A local energy with a node for an oscillator with a non-polynomial term in three dimensions

(a) A particle in three dimensions has H = −∇² + V with V = r²/4 − 16/(1 + r²)² (ħ²/2m = 1). E₀ < E₁ < … are its levels among radial states. Bound the excited level E₁.
(b) As in (a), with V = r²/2 − 16/(1 + r²)².
(c) As in (a), with V = 2r² − 16/(1 + r²)².

Bounds are rounded outwards (lower ones down, upper ones up). Gaps and percentages come from the rounded numbers as printed.

(a) Here ∇²ψ = ψ″ + 2ψ′/r, with weight r². Put y = 1/(1 + r²) ∈ (0, 1], so that y′ = −2ry², r² = 1/y − 1 and V = 1/(4y) − 1/4 − 16y².

Let ξ = P exp(−∫W dr) have one node. States that vanish at ξ's node form a subspace of codimension one, on which Barta's argument works on each side, so E₁ ≥ inf U with U = Hξ/ξ = V + div W − W² + (2WP′ − ∇²P)/P and div W = W′ + 2W/r. W is chosen to cancel the pole, and primes mean d/dr.

Take P = y − 2/3 and W = 5ry/2. Then
  2WP′ − ∇²P = 18y³ − 12y² = 18y²(y − 2/3)
  V + div W − W² = 1/(4y) − 1/4 − 15y/4 − 19y²/4
  U = 1/(4y) − 1/4 − 15y/4 + 53y²/4
  y(U − 1/2) = 1/4 − 3y/4 − 15y²/4 + 53y³/4 = (y − 1/4)²(175/64 + 53y/4) + (9/64)(y − 3/4)² ≥ 0
so E₁ ≥ 1/2 = 0.5.

Upper bound. The eigenvalues of H on any two-dimensional subspace, its Ritz values, lie above E₀ and E₁ in turn. Take φ = y^(5/3) and the orthogonal χ = (y − 11/20)φ. Matrix elements are taken as (g, Hh) = ∫(g′h′ + Vgh). Averaging over the normalized φ², ⟨yⁿ⁺¹⟩/⟨yⁿ⟩ = (6n + 11)/(2(3n + 10)), so ⟨1/y⟩ = 14/5, ⟨y⟩ = 11/20, ⟨y²⟩ = 187/520, ⟨y³⟩ = 4301/16640 and ⟨y⁴⟩ = 124729/632320. Then
  (φ, Hφ) = ⟨1/(4y) − 1/4 + 100y/9 − 244y²/9⟩ = 7/10 − 1/4 + 55/9 − 11407/1170 = −829/260
  (φ, Hχ) = ⟨−11/(80y) + 31/80 − 229y/36 + 1471y²/45 − 304y³/9⟩ = −77/200 + 31/80 − 2519/720 + 275077/23400 − 81719/9360 = −2451/5200
  (χ, Hχ) = ⟨121/(1600y) − 561/1600 + 1399y/360 − 4201y²/150 + 328y³/5 − 400y⁴/9⟩ = 847/4000 − 561/1600 + 15389/7200 − 785587/78000 + 176341/10400 − 623645/71136 = 228789/1976000
  ‖χ‖² = ⟨121/400 − 11y/10 + y²⟩ = 121/400 − 121/200 + 187/520 = 297/5200
The Ritz values solve (E + 829/260)(E − 2311/1140) = 667489/171600, so E₀ ≤ −1721/2964 − √((9662/3705)² + 667489/171600) < −3.85 and E₁ ≤ −1721/2964 + √((9662/3705)² + 667489/171600) < 2.69.

So 0.50 ≤ E₁ ≤ 2.69, a gap of 39% of the spacing E₁ − E₀ (5.58). Numerically (uncertified) E₁ ≈ 1.626. On the same scale the lower bound misses it by 20%, and the upper by 19%.

(b) Put y = 1/(1 + r²) ∈ (0, 1], so that y′ = −2ry², r² = 1/y − 1 and V = 1/(2y) − 1/2 − 16y².

Take P = y − 2/3 and W = 5ry/2. Then
  2WP′ − ∇²P = 18y³ − 12y² = 18y²(y − 2/3)
  V + div W − W² = 1/(2y) − 1/2 − 15y/4 − 19y²/4
  U = 1/(2y) − 1/2 − 15y/4 + 53y²/4
  y(U − 7/6) = 1/2 − 5y/3 − 15y²/4 + 53y³/4 = (y − 1/3)²(407/96 + 53y/4) + (27/32)(y − 5/27)² ≥ 0
so E₁ ≥ 7/6 > 1.16.

Upper bound. Take φ = y² and the orthogonal χ = (y − 5/8)φ. Averaging over the normalized φ², ⟨yⁿ⁺¹⟩/⟨yⁿ⟩ = (2n + 5)/(2(n + 4)), so ⟨1/y⟩ = 2, ⟨y⟩ = 5/8, ⟨y²⟩ = 7/16, ⟨y³⟩ = 21/64 and ⟨y⁴⟩ = 33/128. Then
  (φ, Hφ) = ⟨1/(2y) − 1/2 + 16y − 32y²⟩ = 1 − 1/2 + 10 − 14 = −7/2
  (φ, Hχ) = ⟨−5/(16y) + 13/16 − 21y/2 + 44y² − 40y³⟩ = −5/8 + 13/16 − 105/16 + 77/4 − 105/8 = −1/4
  (χ, Hχ) = ⟨25/(128y) − 105/128 + 59y/8 − 43y² + 86y³ − 52y⁴⟩ = 25/64 − 105/128 + 295/64 − 301/16 + 903/32 − 429/32 = 23/128
  ‖χ‖² = ⟨25/64 − 5y/4 + y²⟩ = 25/64 − 25/32 + 7/16 = 3/64
The Ritz values solve (E + 7/2)(E − 23/6) = 4/3, so E₀ ≤ 1/6 − √((11/3)² + 4/3) = 1/6 − √133/3 < −3.67 and E₁ ≤ 1/6 + √((11/3)² + 4/3) = 1/6 + √133/3 < 4.02.

So 1.16 ≤ E₁ ≤ 4.02, a gap of 45% of the spacing E₁ − E₀ (6.35). Numerically (uncertified) E₁ ≈ 2.550. On the same scale the lower bound misses it by 22%, and the upper by 23%.

(c) Put y = 1/(1 + r²) ∈ (0, 1], so that y′ = −2ry², r² = 1/y − 1 and V = 2/y − 2 − 16y².

Take P = y − 16/25 and W = 104r/75. Then
  2WP′ − ∇²P = −416y/75 + 266y²/75 + 8y³ = (26y/3 + 8y²)(y − 16/25)
  V + div W − W² = 434/(5625y) + 22966/5625 − 16y²
  U = 434/(5625y) + 22966/5625 + 26y/3 − 8y²
  y(U − 24/5) = 434/5625 − 4034y/5625 + 26y²/3 − 8y³ = (1 − y)[8(y − 1/24)² + 183/5000] + 2/75 ≥ 0
so E₁ ≥ 24/5 = 4.8.

Upper bound. Take φ = y^(5/2) and the orthogonal χ = (y − 7/10)φ. Averaging over the normalized φ², ⟨yⁿ⁺¹⟩/⟨yⁿ⟩ = (2n + 7)/(2(n + 5)), so ⟨1/y⟩ = 8/5, ⟨y⟩ = 7/10, ⟨y²⟩ = 21/40, ⟨y³⟩ = 33/80 and ⟨y⁴⟩ = 429/1280. Then
  (φ, Hφ) = ⟨2/y − 2 + 25y − 41y²⟩ = 16/5 − 2 + 35/2 − 861/40 = −113/40
  (φ, Hχ) = ⟨−7/(5y) + 17/5 − 39y/2 + 637y²/10 − 51y³⟩ = −56/25 + 17/5 − 273/20 + 13377/400 − 1683/80 = −17/200
  (χ, Hχ) = ⟨49/(50y) − 189/50 + 341y/20 − 7109y²/100 + 602y³/5 − 65y⁴⟩ = 196/125 − 189/50 + 2387/200 − 149289/4000 + 9933/200 − 5577/256 = 8979/32000
  ‖χ‖² = ⟨49/100 − 7y/5 + y²⟩ = 49/100 − 49/50 + 21/40 = 7/200
The Ritz values solve (E + 113/40)(E − 8979/1120) = 289/1400, so E₀ ≤ 1163/448 − √((12143/2240)² + 289/1400) < −2.84 and E₁ ≤ 1163/448 + √((12143/2240)² + 289/1400) < 8.04.

So 4.80 ≤ E₁ ≤ 8.04, a gap of 36% of the spacing E₁ − E₀ (9.12). Numerically (uncertified) E₁ ≈ 6.127. On the same scale the lower bound misses it by 15%, and the upper by 21%.